Three bosons on a ring with a barrier

Three bosons (ħ = m = 1) move in the continuum on a ring of circumference 6, with −3 ≤ x ≤ 3, in the potential v(x) = χ[−0.5, 0.5], where χ is 1 on its interval and 0 elsewhere. They have the softened dipolar repulsion w(r) = 2/(r² + 0.5625)^(3/2) along the chord r = (6/π)|sin(πΔx/6)|. E is the lowest level without flux. What does a flux Φ of half a quantum do?

Bounds, including those on w and one-particle levels, are rounded outwards (lower ones down, upper ones up). Tabulated gaps come from the printed numbers.

The lowest one-particle levels are:
Φ | orbital | free wavenumber | energy to first order in v | certified at least
0 | 1 | 0 | 0 + 0.167 | 0.092
0 | 2, 3 | ±(1/3)π | 0.548 + 0.167 ± 0.138 | 0.573, 0.847
0 | 4, 5 | ±(2/3)π | 2.193 + 0.167 ± 0.069 | 2.282, 2.469
½ | 1, 2 | ±(1/6)π | 0.137 + 0.167 ± 0.159 | 0.143, 0.371
Dropping w gives E ≥ 3 × 0.092 = 0.276, and w ≥ w(6/π) ≥ 0.231 for each of three pairs raises that to 0.969.

A preliminary trial state gives E ≤ 2.83. Bazley's inequality w ≥ P[P(w + c)⁻¹P]⁻¹P − c holds for any projection P and shift c > 0. If P keeps the orbital products with energy under the cutoff 2.83 + 3c, all others stay at or above 2.83, and a finite matrix gives the bound. Projected singly, the pairs in the orbitals (1,1,1), even or odd under exchange, would trade means for harmonic means:
pair | number | ⟨w⟩ | 1/⟨1/(w + 0.7)⟩ − 0.7
(1,1) even | 3 | 1.438 | 0.808
First order is about 0.276 + 3 × 1.438 ≈ 4.590. The cutoff 4.93 keeps 24 states and gives 2.799. The best trial state's main configurations in the first eight orbitals have these uncertified weights.
orbitals | energy | in that matrix's lowest state | in the best trial state
(1,1,1) | 3 × 0.092 = 0.276 | 0.5744 | 0.5479
(1,1,3) | 2 × 0.092 + 0.847 = 1.031 | 0.1669 | 0.1648
(1,2,2) | 0.092 + 2 × 0.573 = 1.238 | 0.1424 | 0.1437
(1,3,3) | 0.092 + 2 × 0.847 = 1.786 | 0.0340 | 0.0366
(2,3,4) | 0.573 + 0.847 + 2.282 = 3.702 | 0.0284 | 0.0340
(2,2,5) | 2 × 0.573 + 2.469 = 3.615 | 0.0177 | 0.0231
(3,3,3) | 3 × 0.847 = 2.541 | 0.0152 | 0.0177
all others | – | 0.0210 | 0.0322

Rayleigh–Ritz gives upper bounds, and gaps are relative to w's effect, 2.55.
c | cutoff | states | lower | upper | gap | time
0.7 | 4.93 | 24 | 2.799 | 2.870 | 2.8% | 80 ms
2 | 8.83 | 59 | 2.8198 | 2.8240 | 0.16% | 90 ms
5 | 17.83 | 158 | 2.82222 | 2.82254 | 0.013% | 0.12 s
10 | 32.83 | 386 | 2.822404 | 2.822433 | 0.0011% | 0.22 s
20 | 62.83 | 970 | 2.822409 | 2.822430 | 0.00082% | 0.89 s
So 2.822409 ≤ E ≤ 2.822430. Even without w, the enclosures of the orbital energies would leave a gap of 9.3×10⁻⁶. The trial state has ⟨Σw⟩ ≈ 1.87 and largest natural occupations 2.263, 0.378, 0.264, 0.051.

The same method encloses the other state.
state | bound without w | main orbitals and weight | lower | upper | minus E
lowest level at Φ = ½ | 0.429 | (1,2,2), 38% | 3.111888 | 3.111906 | [0.289458, 0.289497]
The flux raises the ground state by between 0.289458 and 0.289497.

Other repulsions give:
w | ground state at Φ = 0 | at Φ = ½ | shift
0.2/(r² + 0.5625)^(3/2) | [0.66433, 0.66436] | [0.88036, 0.88038] | [0.21600, 0.21605]
0.5/(r² + 0.5625)^(3/2) | [1.13711, 1.13714] | [1.40262, 1.40265] | [0.26548, 0.26554]
1/(r² + 0.5625)^(3/2) | [1.78311, 1.78314] | [2.07303, 2.07306] | [0.28989, 0.28995]
3/(r² + 0.5625)^(3/2) | [3.69045, 3.69048] | [3.97053, 3.97056] | [0.28005, 0.28011]